The scattering parameter of the tail 1/r⁷ + 4/r¹⁴ outside a hard core in two dimensions, |m| = 1, bounded by its Born series

In the continuum in two dimensions, H = −∇² + g v(r) (ħ = 1, mass ½), with v(r) = 1/r⁷ + 4/r¹⁴ outside a hard core at r = 1, where the wavefunction vanishes. At zero energy and |m| = 1 the radial function R approaches r − a/r. How tightly do N Born terms confine a at g = 800 and g = −24, and what changes with |m| = 2?

Bounds are rounded outwards (lower ones down, upper ones up), as is the limit on the eigenvalues x, but coefficients in formulas go to the nearest. Percentages, except shares of μ, come from the printed numbers.

Expand r R = Σ(−g)ⁿfₙ from the free solution f₀ = r² − 1. Later orders are bounded and solve −fₙ₊₁″ + fₙ₊₁′/r = v fₙ with fₙ₊₁(1) = 0. Then a = 1 + m₀g − m₁g² + m₂g³ − …, with mₙ = fₙ₊₁(∞).

v f₀ = 1/r⁵ − 1/r⁷ + 4/r¹² − 4/r¹⁴
f₁ = 1/21 − 1/(15r³) + 1/(35r⁵) − 1/(30r¹⁰) + 1/(42r¹²)
m₀ = 1/21 ≈ 0.04761905
m₁ ≈ 0.001050262, m₂ ≈ 0.00003166431, m₃ ≈ 1.000481×10⁻⁶, m₄ ≈ 3.192268×10⁻⁸, m₅ ≈ 1.020878×10⁻⁹, m₆ ≈ 3.266521×10⁻¹¹

These are moments of a positive measure μ on the eigenvalues x of the Birman–Schwinger kernel K = √v (−∇²)⁻¹ √v, and a − 1 = ∫ g dμ/(1 + gx). Here Tr K = 11/210 ≈ 0.052381 and Tr K² = 13669/12345060 ≈ 0.0011072, which exceeds each x², so 0 < x < 1/30. For g > −30, Jensen's inequality for dμ shows that 1 + (g/21)/(1 + 0.0220555g) is below a for repulsion and above it for attraction. For x dμ it gives a ≤ 1 + g/21 − 0.00105026g²/(1 + 0.0301490g). For (1 − 30x)dμ, whose mean is (m₁ − 30m₂)/(m₀ − 30m₁) ≈ 0.00622749, it gives a ≥ 1 + 0.0198127g/(1 + 0.00622749g) + 0.0278063g/(1 + g/30). With m₀m₂ − m₁² ≈ 4.0477×10⁻⁷, m₀m₃ − m₁m₂ ≈ 1.4386×10⁻⁸ and m₁m₃ − m₂² ≈ 4.8138×10⁻¹¹, the two-point Gauss rule sharpens the first formula to 1 + (g/21 + 0.000642172g²)/(1 + 0.0355411g + 0.000118926g²). Decimals are shown rounded, while these formulas, the Born sums and the bounds use unrounded ones. The tables use such rules for N moments, fixing nodes at the ends of the range as needed (Radau, Lobatto), and gaps are relative to a − 1 as found by direct integration.

At g = 800 the series diverges, its radius being below m₀/m₁ ≈ 45.34:
N | Born sum | lower | upper | gap
1 | 39.10 | 2.37 | 39.1 | 642%
2 | −633.1 | 3.04 | 14.81 | 206%
3 | 15580 | 4.45 | 12.34 | 138%
4 | −394200 | 5.25 | 10.43 | 91%
5 | 1.007×10⁷ | 5.42 | 7.75 | 41%
6 | −2.576×10⁸ | 6.39 | 7.63 | 22%
7 | 6.593×10⁹ | 6.41 | 6.87 | 8.0%
Direct integration (uncertified) gives 6.72, so the upper bound has 72% of the slack at N = 4.

At g = −24 the sector has no bound state, since 24 < 30:
N | Born sum | lower | upper | gap
1 | −0.1429 | −4.72 | −0.14 | 127%
2 | −0.7478 | −3.17 | −1.42 | 48%
3 | −1.186 | −2.90 | −2.33 | 16%
4 | −1.517 | −2.79 | −2.586 | 5.6%
5 | −1.772 | −2.669 | −2.6110 | 1.6%
6 | −1.967 | −2.6182 | −2.612620 | 0.15%
7 | −2.117 | −2.61292 | −2.6126821 | 0.0066%
Direct integration (uncertified) gives −2.6126842, so the four-term sum misses by 30% and the Gauss rule by 0.74%.

With |m| = 2, R approaches r² − a/r², r²R = Σ(−g)ⁿfₙ, f₀ = r⁴ − 1 and −fₙ₊₁″ + 3fₙ₊₁′/r = v fₙ with fₙ₊₁(1) = 0:
v f₀ = 1/r³ − 1/r⁷ + 4/r¹⁰ − 4/r¹⁴
f₁ = 143/720 − 1/(5r) + 1/(45r⁵) − 1/(24r⁸) + 1/(48r¹²)
m₀ = 143/720 ≈ 0.1986111
v f₁ = 143/(720r⁷) − 1/(5r⁸) + 1/(45r¹²) + 143/(180r¹⁴) − 101/(120r¹⁵) + 79/(720r¹⁹) − 1/(6r²²) + 1/(12r²⁶)
f₂ = 1325161/801964800 − 143/(32400r⁵) + 1/(300r⁶) − 1/(6300r¹⁰) − 143/(34560r¹²) + 101/(26520r¹³) − 79/(257040r¹⁷) + 1/(2880r²⁰) − 1/(8064r²⁴)
m₁ = 1325161/801964800 ≈ 0.001652393
m₂ ≈ 0.00003617070, m₃ ≈ 8.716395×10⁻⁷
Now Tr K = 31/720 ≈ 0.043056 and Tr K² = 8311/12337920 ≈ 0.00067361, so 0 < x < 1/38. For g > −38, 1 + 0.147271g/(1 + 0.00204614g) + 0.0513402g/(1 + g/38) ≤ a ≤ 1 + 143g/720 − 0.00165239g²/(1 + 0.0218899g). At g = 800 that is 47.5 ≤ a ≤ 102.8, around the integrated 78.9, a gap of 71% instead of 138%. The Gauss rule 1 + (143g/720 + 0.00340260g²)/(1 + 0.0254517g + 0.0000296333g²) gives a ≥ 58.9. Numerically, the largest x is 1/40.42 instead of 1/31.25, and its share of μ 29% instead of 64%.